Free energy of the spin-½ XY antiferromagnet on the square-kagome lattice at T = 4

The infinite square-kagome lattice has sites A to F in each cell (x,y). The bonds are A–B, A–C, A–D, A–F(0,−1), B–C(1,0), B–E, B–F(0,−1), C–D, C–E(−1,0), D–E, D–F, E–F and their translates, where a bare letter means cell 0. Each site has Pauli matrices X, Y, Z, and H is the sum of XᵢXⱼ + YᵢYⱼ over bonds. Bound f = −T ln tr e^(−H/T) per site.

Bounds are rounded outwards (lower ones down, upper ones up). Gaps and their scale Δ come from the printed numbers, and Δ is rounded up.

Cover the lattice with copies of a tile of N sites. The product of their Gibbs states gives Nf ≤ −T ln tr e^(−H_tile/T) + ⟨cut bonds⟩ (Gibbs–Bogoliubov). For a lower bound, put bonds related by H's symmetries in one class, and divide each coupling in the tile by the share of its class that the tiles keep. H is then the mean of that tiling's symmetric images, and as f is concave in H, Nf is at least the scaled tile's free energy.

The tile 1 = A, 2 = B, 3 = C, 4 = D, 5 = E, 6 = F has the trace e^(1.67) + 2e^(1.53) + e^(1.52) + e^(1.52) + 2e^(1.39) + … ≈ 98.16, and the cut bonds average zero, so f ≤ −3.0577. Scaling 1–3, 3–4, 4–6, 5–6 by 2 makes the trace e^(2.93) + 2e^(2.54) + 2e^(2) + 2e^(1.80) + 2e^(1.75) + … ≈ 165.8, so f ≥ −3.4072.

These are the bounds from the most compact tiles found, with times that leave out that search.
N | bonds kept | f ≥ | f ≤ | time
6 | 8 of 12 | −3.4072 | −3.0577 | 0.03 s
12 | 18 of 24 | −3.2702 | −3.0757 | 3 s

Now order the sites by y, then x, then letter. Give each a shield, a few earlier sites, and let h be its bonds to earlier sites. By strong subadditivity, f is at least the mean over sites of ⟨h⟩ − T[S(site and shield) − S(shield)]. Each term alone is at least −T ln λmax(R), where R is e^(−h/T) traced over the site.
A has the earlier neighbour F(0,−1), and R = 2.128. Its shield then grows by B(−1,0), E(−1,0), F(1,−1), F(−1,0).
B has the earlier neighbours A, F(0,−1), and R has eigenvalues 2.000, 2.261 (×2), 2.521. Its shield then grows by F(1,−1), B(−1,0), E(−1,0).
C has the earlier neighbours A, E(−1,0), B(−1,0), and R has eigenvalues 2.128 (×4), 2.399 (×2), 2.942 (×2). Its shield then grows by B, F(1,−1).
D has the earlier neighbours C, A, and R has eigenvalues 2.000, 2.261 (×2), 2.521. Its shield then grows by B, F(1,−1), F(−1,0).
E has the earlier neighbours D, B, and R has eigenvalues 2.000, 2.261 (×2), 2.521. Its shield then grows by F(1,−1), F(−1,0), F(2,−1).
F has the earlier neighbours E, D, and R has eigenvalues 2.000, 2.261 (×2), 2.521. Its shield then grows by F(−1,0), F(1,−1), F(−2,0).
So −(2/3) ln(2.128 × 2.521 × 2.942 × 2.521 × 2.521 × 2.521) gives f ≥ −3.69. The Markov entropy decomposition instead minimizes that mean over density matrices that agree wherever their images under H's symmetries overlap, with shields grown to k sites. Its gap to the best tiling's f ≤ −3.0757 is given relative to Δ = 0.411, the most that the best lower bound lets f lie below −T ln 2.
k | unknown averages | f ≥ | gap/Δ | time
1 | 21 | −3.2129 | 33% | 0.4 s
2 | 23 | −3.2115 | 33% | 0.5 s
3 | 77 | −3.1839 | 26% | 0.5 s
4 | 320 | −3.1827 | 26% | 1 s
5 | 1353 | −3.1826 | 26% | 6 s

These are some uncertified averages in the density matrices that attain those bounds, with a dash where none of them holds the sites.
average | k = 1 | k = 2 | k = 5
⟨XX⟩ on A, B | −0.201 | −0.203 | −0.186
⟨XX⟩ on A, C | −0.186 | −0.185 | −0.181
⟨XX⟩ on A, B(−1,0) | 0.242 | 0.034 | 0.032
⟨XX⟩ on F(0,−1), B(−1,0) | – | −0.137 | −0.005
⟨XX⟩ on A, E(−1,0) | 0.242 | 0.428 | 0.032
⟨XX⟩ on D, B | 0.562 | 0.563 | 0.062

For comparison, the high-temperature series −T ln 2 − 2T⁻¹ + (4/3)T⁻² + 2T⁻³ is no bound. It is set beside the bounds on f here.
T | k = 3 ≥ | tiles ≤ | series
16 | −11.211 | −11.179 | −11.210
8 | −5.774 | −5.715 | −5.770
4 | −3.184 | −3.075 | −3.158
2 | −2.048 | −1.865 | −1.803
1 | −1.603 | −1.374 | 0.640